A strict-correlation bound on the ground state of four electrons hopping on 10 sites of a triangular lattice

A finite lattice model has four spin-polarized electrons, at most one per site. Along two unit vectors at 60°, the sites are A (3,0), B (2,1), C (3,1), D (2,2), E (3,2), F (4,2), G (0,3), H (1,3), J (2,3), K (4,3):

     A
    B C
     D E F
  G H J   K

The Coulomb pair energy 120/r is rounded to w = 120, 69, 60, 45, 40, 35, 33, 30 at squared distances r² = 1, 3, 4, 7, 9, 12, 13, 16. An attraction −w to each of A, C and E (−170 on the site itself) gives the rounded site energies v = A −350, B −309, C −410, D −309, E −350, F −234, G −130, H −174, J −234, K −147. With n_i counting the particles on site i, the Hamiltonian is Ĥ = T + Σ v_i n_i + W, where W is the total repulsion and T hops with amplitude −t = −5 along the bonds AB, AC, BC, BD, CD, CE, DE, DH, DJ, EF, EJ, FK, GH, HJ. E₀ is its lowest eigenvalue.

Bounds are rounded outwards (lower ones down, upper ones up). Gaps come from the printed numbers.

The pair energies are
    B   C   D   E   F  G   H   J   K
A 120 120  69  60  45 40  45  45  33
B     120 120  69  45 60  69  60  35
C         120 120  69 45  60  69  45
D             120  60 69 120 120  45
E                 120 45  69 120  69
F                     33  45  69 120
G                        120  60  30
H                            120  40
J                                 60

Upper bounds. Without hopping, the best configuration (list of occupied sites) is ACDF, with repulsion 120 + 69 + 45 + 120 + 69 + 60 = 483 and site energy −1303, so E₀ ≤ −820. A trial vector from diagonalizing 210 states gives E₀ ≤ −830.32, with ⟨n⟩ = A 1.00, B 0.02, C 0.99, D 0.60, E 0.31, F 0.77, G 0.004, H 0.06, J 0.22, K 0.03. Gaps are relative to the 10.32 that hopping gains.

Lower bounds. For any potential u, Ĥ = (T + Σ (v_i + u_i) n_i) + (W − Σ u_i n_i). The first part describes free fermions, and is at least the sum of its lowest filled levels, which are rounded down here. The second is classical, and is at least its minimum over the 210 configurations.
1. Take u = 0. The filled levels sum to −411.43 − 350.84 − 349.83 − 313.16 = −1425.26. The classical minimum is 268, at AGJK. So E₀ ≥ −1157.26 (gap 3168%).
2. Take u = −v, which leaves bare hopping. The filled levels sum to −17.33 − 8.63 − 6.61 − 2.79 = −35.36. The classical minimum is 483 − 1303 = −820, at ACDF. So E₀ ≥ −855.36 (gap 243%).
3. Take the mean field of the trial occupations, Σ_{j≠i} w_ij ⟨n_j⟩, rounded and shifted: u = (42, 197, 117, 121, 189, 21, 0, 74, 98, 47). The filled levels sum to −309.75 − 291.97 − 213.71 − 189.78 = −1005.21. The classical minimum is 351 − 507 = −156, at BEHK. So E₀ ≥ −1161.21 (gap 3206%).
4. Maximize over u, which is Kohn–Sham theory with the strictly correlated functional, and round: u = (168, 179, 245, 170, 212, 95, 0, 44, 104, 17). The filled levels sum to −184.23 − 166.42 − 147.46 − 142.58 = −640.69. The classical minimum is 609 − 804 = −195, at ABCE (tied with ABEF, ACDF, ACEG, ACEH, ACEJ, ACEK, ACFJ and BCEK). So E₀ ≥ −835.69 (gap 52%).

Before u is rounded, mixtures of the free ground states and of the classical minima share one density, A 0.99, B 0.05, C 0.97, D 0.51, E 0.35, F 0.68, G 0.02, H 0.16, J 0.18, K 0.09 (uncertified). The determinant of the filled levels is itself a trial state, with energy at most −824.9. The gap of 5.37 has two sources: the trial vector lies 2.21 above step 4's sum of levels and 3.16 above its classical minimum. Eight of the vector's likeliest configurations are
configuration | repulsion W | Σu | W − Σu above its minimum | probability
ACDF | 120 + 69 + 45 + 120 + 69 + 60 = 483 | 678 | 0 | 0.485
ACFJ | 120 + 45 + 45 + 69 + 69 + 69 = 417 | 612 | 0 | 0.156
ACDE | 120 + 69 + 60 + 120 + 120 + 120 = 609 | 795 | 9 | 0.097
ACEF | 120 + 60 + 45 + 120 + 69 + 120 = 534 | 720 | 9 | 0.091
ACEJ | 120 + 60 + 45 + 120 + 69 + 120 = 534 | 729 | 0 | 0.055
ACEH | 120 + 60 + 45 + 120 + 60 + 69 = 474 | 669 | 0 | 0.039
ACFH | 120 + 45 + 45 + 69 + 60 + 45 = 384 | 552 | 27 | 0.022
ACEK | 120 + 60 + 33 + 120 + 45 + 69 = 447 | 642 | 0 | 0.014

Changing the hopping, with u optimized anew and each gap relative to that hopping's gain:
t | E₀ ≥, with u = 0 | E₀ ≥, best u | E₀ ≤ | gap
2 | −1153.3 | −824.03 | −821.87 | 116%
5 | −1157.3 | −835.69 | −830.32 | 52%
8 | −1162.1 | −849.15 | −841.47 | 36%
20 | −1188.2 | −908.95 | −894.79 | 19%
80 | −1430.5 | −1267.47 | −1239.02 | 6.8%
200 | −2194.7 | −2091.28 | −2057.68 | 2.7%